The anatomy of a DQG certificate for HOCHS with C–H1 at 1.6 Å, (10e, 9o)

The model geometry is planar Cs, with these bond lengths in Å: C–S 1.62; C–O 1.32; C–H1 1.09; O–H2 0.97. Angles: S–C–O 126°, H1–C–O 110°, H2–O–C 108°. Dihedral: S–C–O–H2 0°. From there C–H1 is set to 1.6 Å, the pieces moving rigidly. H is the Coulomb Hamiltonian of 10 electrons in the 9 natural orbitals of a ¹A′ CASSCF/cc-pVDZ solution, with 11 inner orbitals (10 a′, 1 a″) kept full. This finite model is defined by its integrals in double precision, and its lower bounds say nothing about the continuum.

Orbitals (Cs labels; main atomic weights):
1 (a″): π(C–O); O 2p 87%, C 2p 12%
2 (a′): σ(C–S, C–O); O 2p 42%, C 2s 33%
3 (a′): σ(C–S, C–O); S 3p 35%, C 2p 35%
4 (a″): π(C–S); S 3p 70%, C 2p 28%
5 (a′): σ(C–H1); H1 1s 47%, C 2p 40%
6 (a′): σ*(C–H1); H1 1s 51%, C 2p 25%
7 (a″): π*(C–S, C–O); C 2p 59%, S 3p 29%
8 (a′): σ*(C–S, C–O); S 3p 29%, C 2s 27%, C 2p 21%
9 (a′): σ*(C–S, C–O); C 2p 48%, S 3p 16%

The determinant Φ with occupations |222220000⟩ lies at −511.3337 hartree. E is H's lowest singlet eigenvalue, in millihartree (mEh) from there, and −E will be called the correlation energy. Which spin and symmetry blocks of the D, Q and G conditions carry the lower bound, and which squares hold its slack?

Energy bounds are rounded outwards (lower ones down, upper ones up). The gaps and percentages that follow come from the printed numbers, except the channels' shares in Φ and Ψ, which are rounded to add up to 100%.

⟨H⟩ is linear in the one- and two-electron density matrices (the moments), so its minimum under conditions that every state obeys is a lower bound, here certified in interval arithmetic. The minimizing moments are called the optimum. With annihilators a, occupations n = a†a and their total N, ⟨B†B⟩ ≥ 0 for any linear combination B of monomials aa (D), a†a† (Q) or a†a (G). For aaa (T1) or a†aa (T2), the three-electron terms cancel in ⟨B†B + BB†⟩ ≥ 0. T2′ is ⟨B†B + CC†⟩ ≥ 0, where C is of type a†aa and B adds single annihilators to it. The moments are spin-invariant, and obey the sum rules ⟨X(N − 10)⟩ = ⟨XS_z⟩ = 0 for X = 1 or a†a. So the 10 electrons form 15 singlet and 30 triplet pairs, and the 8 holes 10 and 18. The singlet operators are P(p,q) = (a_p↑a_q↓ + a_q↑a_p↓)/√2, P(p,p) = a_p↑a_p↓ and C(p,q) = (a†_p↑a_q↑ + a†_p↓a_q↓)/√2, and the triplets are represented by R(p,q) = a_p↑a_q↑ and M(p,q) = a†_p↑a_q↓. Each condition thus splits into a singlet and a triplet channel, which are matrices with a row for each operator.

Full CI (2,688 ¹A′ functions) gives a state Ψ with the leading weights |222220000⟩ 0.907, |222202000⟩ 0.033, |222020200⟩ 0.014, |221120110⟩ 0.0053, |211220011⟩ 0.0033, |022220200⟩ 0.0027 and occupations 1.984, 1.979, 1.971, 1.952, 1.921, 0.079, 0.065, 0.028, 0.022. Ψ proves E ≤ −129.669 and is numerically exact, so a lower bound's gap to that is its own slack. DQG gives E ≥ −149.04 in 0.9 s, a gap of 19.371 mEh, or 15% of the correlation energy.

The multipliers found write H − L = Σ w B†B, with L the bound and w ≥ 0 in mEh, up to the sum rules and the spin average. So in Φ the squares add up to −L = 149.04 mEh. These are the largest, with the leading terms of each normalized B (all such details are uncertified).
block | terms of B that annihilate Φ | its other terms | w | ⟨B†B⟩ in Φ | product
G singlet A′ | 0.43 C(3,9) − 0.41 C(2,8) − 0.40 C(3,8) + … | −0.14 C(7,4) − 0.14 C(4,4) + 0.12 C(2,2) + 0.10 C(6,5) + 0.09 C(9,3) + … | 1075 | 0.048 | 51.6
G singlet A′ | 0.38 C(2,9) − 0.36 C(3,9) + 0.34 C(2,8) + … | 0.17 C(1,1) − 0.14 C(4,4) − 0.14 C(5,5) + 0.13 C(2,2) − 0.09 C(7,1) + … | 1704 | 0.016 | 27.3
G singlet A′ | 0.64 C(5,6) − 0.41 C(6,6) + 0.25 C(8,8) + … | −0.41 C(5,5) + 0.20 C(3,3) + 0.14 C(2,2) + 0.12 C(6,5) + 0.09 C(4,4) + … | 761 | 0.015 | 11.4
G triplet A′ | 0.87 M(5,6) − 0.18 M(3,8) + 0.18 M(2,2) + … | −0.18 M(6,5) + 0.06 M(7,4) + … | 204 | 0.037 | 7.55
That is 66% of the sum.

In Ψ they add up to the gap, and the bound would be exact if every B annihilated Ψ. These are the largest there.
block | terms of B that annihilate Φ | its other terms | w | ⟨B†B⟩ in Ψ | product
G singlet A″ | 0.67 C(2,7) − 0.35 C(1,8) + 0.33 C(4,8) + … | 0.05 C(7,5) + 0.05 C(7,2) − 0.03 C(6,4) + 0.02 C(7,3) + 0.02 C(8,4) + … | 361 | 0.0034 | 1.23
G singlet A′ | 0.43 C(3,9) − 0.41 C(2,8) − 0.40 C(3,8) + … | −0.14 C(7,4) − 0.14 C(4,4) + 0.12 C(2,2) + 0.10 C(6,5) + 0.09 C(9,3) + … | 1075 | 0.0011 | 1.18
G singlet A′ | 0.38 C(2,9) − 0.36 C(3,9) + 0.34 C(2,8) + … | 0.17 C(1,1) − 0.14 C(4,4) − 0.14 C(5,5) + 0.13 C(2,2) − 0.09 C(7,1) + … | 1704 | 0.00068 | 1.16
G singlet A′ | 0.55 C(5,6) + 0.44 C(2,8) + 0.32 C(2,5) + … | 0.27 C(5,5) − 0.18 C(2,2) + 0.10 C(6,5) − 0.09 C(3,3) + … | 322 | 0.0029 | 0.934
That is 23% of the sum.

Each channel's share of those two sums, over all its squares before rounding, and the bound without it:
channel | rows | in Φ | in Ψ | E ≥ without it | factor on the gap
D singlet | 45 | 5% | 6% | −152.4 | ×1.17
D triplet | 36 | < 1% | 1% | −149.17 | ×1.01
Q singlet | 45 | 11% | 13% | −158.0 | ×1.46
Q triplet | 36 | < 1% | 10% | −151.3 | ×1.12
G singlet | 81 | 70% | 52% | −625 | ×25.6
G triplet | 81 | 14% | 18% | −158.6 | ×1.49

Without the G singlet, the optimum violates G, for example on orbitals 2 [σ(C–S, C–O)], 5 [σ(C–H1)], 6 [σ*(C–H1)] and 8 [σ*(C–S, C–O)]. Take B₁ = a†₆↑a₅↑, B₂ = a†₅↓a₆↓ and B₃ = a†₂↑a₈↑.
rounded mean of | Ψ | optimum
B₁†B₁ = n₅↑(1−n₆↑) = n₅↑ − n₅↑n₆↑ | 0.958 | 0.884
B₂†B₂ = (1−n₅↓)n₆↓ = n₆↓ − n₅↓n₆↓ | 0.037 | 0.103
B₃†B₃ = (1−n₂↑)n₈↑ = n₈↑ − n₂↑n₈↑ | 0.006 | 0.068
B₁†B₂ = a†₅↑a₆↑a†₅↓a₆↓ = a†₅↑a†₅↓a₆↓a₆↑ | −0.183 | −0.272
B₁†B₃ = a†₅↑a₆↑a†₂↑a₈↑ = −a†₂↑a†₅↑a₈↑a₆↑ | 0.011 | 0.246
B₂†B₃ = a†₆↓a₅↓a†₂↑a₈↑ = −a†₂↑a†₆↓a₈↑a₅↓ | −0.004 | 0.004
For B = B₁ + 2B₂ − 2B₃, the last column gives ⟨B†B⟩ = 0.884 + 4×0.103 + 4×0.068 − 4×0.272 − 4×0.246 − 8×0.004 = −0.536, against 0.386 in Ψ.

Without the G triplet, the optimum violates G, for example on orbitals 4 [π(C–S)], 5 [σ(C–H1)], 6 [σ*(C–H1)] and 7 [π*(C–S, C–O)]. Take B₁ = a†₆↑a₅↓, B₂ = a†₇↑a₄↓ and B₃ = a†₅↑a₆↓.
rounded mean of | Ψ | optimum
B₁†B₁ = n₅↓(1−n₆↑) = n₅↓ − n₅↓n₆↑ | 0.957 | 0.956
B₂†B₂ = n₄↓(1−n₇↑) = n₄↓ − n₄↓n₇↑ | 0.960 | 0.947
B₃†B₃ = (1−n₅↑)n₆↓ = n₆↓ − n₅↑n₆↓ | 0.036 | 0.038
B₁†B₂ = a†₅↓a₆↑a†₇↑a₄↓ = −a†₅↓a†₇↑a₆↑a₄↓ | −0.006 | −0.003
B₁†B₃ = a†₅↓a₆↑a†₅↑a₆↓ = −a†₅↑a†₅↓a₆↓a₆↑ | 0.183 | 0.193
B₂†B₃ = a†₄↓a₇↑a†₅↑a₆↓ = −a†₄↓a†₅↑a₇↑a₆↓ | −0.020 | −0.068
For B = 2B₁ − B₂ − 9B₃, the last column gives ⟨B†B⟩ = 4×0.956 + 0.947 + 81×0.038 + 4×0.003 − 36×0.193 − 18×0.068 = −0.311, against 0.780 in Ψ.

Without the Q singlet, the optimum violates Q, for example on orbitals 4 [π(C–S)] and 7 [π*(C–S, C–O)]. Take B₁ = a†₇↑a†₇↓ and B₂ = a†₄↑a†₄↓.
rounded mean of | Ψ | optimum
B₁†B₁ = (1−n₇↑)(1−n₇↓) = 1 − n₇↑ − n₇↓ + n₇↑n₇↓ | 0.956 | 0.944
B₂†B₂ = (1−n₄↑)(1−n₄↓) = 1 − n₄↑ − n₄↓ + n₄↑n₄↓ | 0.016 | 0.008
B₁†B₂ = a₇↓a₇↑a†₄↑a†₄↓ = a†₄↑a†₄↓a₇↓a₇↑ | −0.120 | −0.146
In the last column the cross term's size exceeds the Cauchy–Schwarz limit √(0.944×0.008) = 0.087. For B = B₁ + 5B₂, ⟨B†B⟩ = 0.944 + 25×0.008 − 10×0.146 = −0.316, against 0.156 in Ψ.

Without the D singlet, the optimum violates D, for example on orbitals 5 [σ(C–H1)], 6 [σ*(C–H1)] and 7 [π*(C–S, C–O)]. Take B₁ = a₅↓a₅↑, B₂ = a₆↓a₆↑ and B₃ = a₇↓a₇↑.
rounded mean of | Ψ | optimum
B₁†B₁ = n₅↑n₅↓ | 0.957 | 0.956
B₂†B₂ = n₆↑n₆↓ | 0.035 | 0.041
B₃†B₃ = n₇↑n₇↓ | 0.020 | 0.026
B₁†B₂ = a†₅↑a†₅↓a₆↓a₆↑ | −0.183 | −0.194
B₁†B₃ = a†₅↑a†₅↓a₇↓a₇↑ | −0.008 | −0.025
B₂†B₃ = a†₆↑a†₆↓a₇↓a₇↑ | 0.002 | −0.015
For B = B₁ + 4B₂ + 2B₃, the last column gives ⟨B†B⟩ = 0.956 + 16×0.041 + 4×0.026 − 8×0.194 − 4×0.025 − 16×0.015 = −0.176, against 0.133 in Ψ.

Without the Q triplet, the optimum violates Q, for example on orbitals 1 [π(C–O)] and 7 [π*(C–S, C–O)]. For B = a†₁↑a†₇↑, B†B = (1−n₁↑)(1−n₇↑) = 1 − n₁↑ − n₇↑ + n₁↑n₇↑ has the mean 0.001 in Ψ, but −0.002 in that optimum.

Dropping a single symmetry block of G gives these lower bounds, and factors on the gap.
symmetry | rows | singlet | triplet
A′ | 45 | −623 (×25.5) | −158.1 (×1.47)
A″ | 36 | −156.0 (×1.36) | −149.8 (×1.04)

Adding three-index channels to DQG, one at a time:
added | rows | E ≥ | gap closed | seconds
T1 doublet | 240 | −136.67 | 64% | 1.5
T1 quartet | 84 | −144.59 | 23% | 0.9
T2′ doublet | 738 | −130.466 | 96% | 10
T2′ quartet | 324 | −136.74 | 63% | 1.6
all four | 1386 | −130.466 | 96% | 13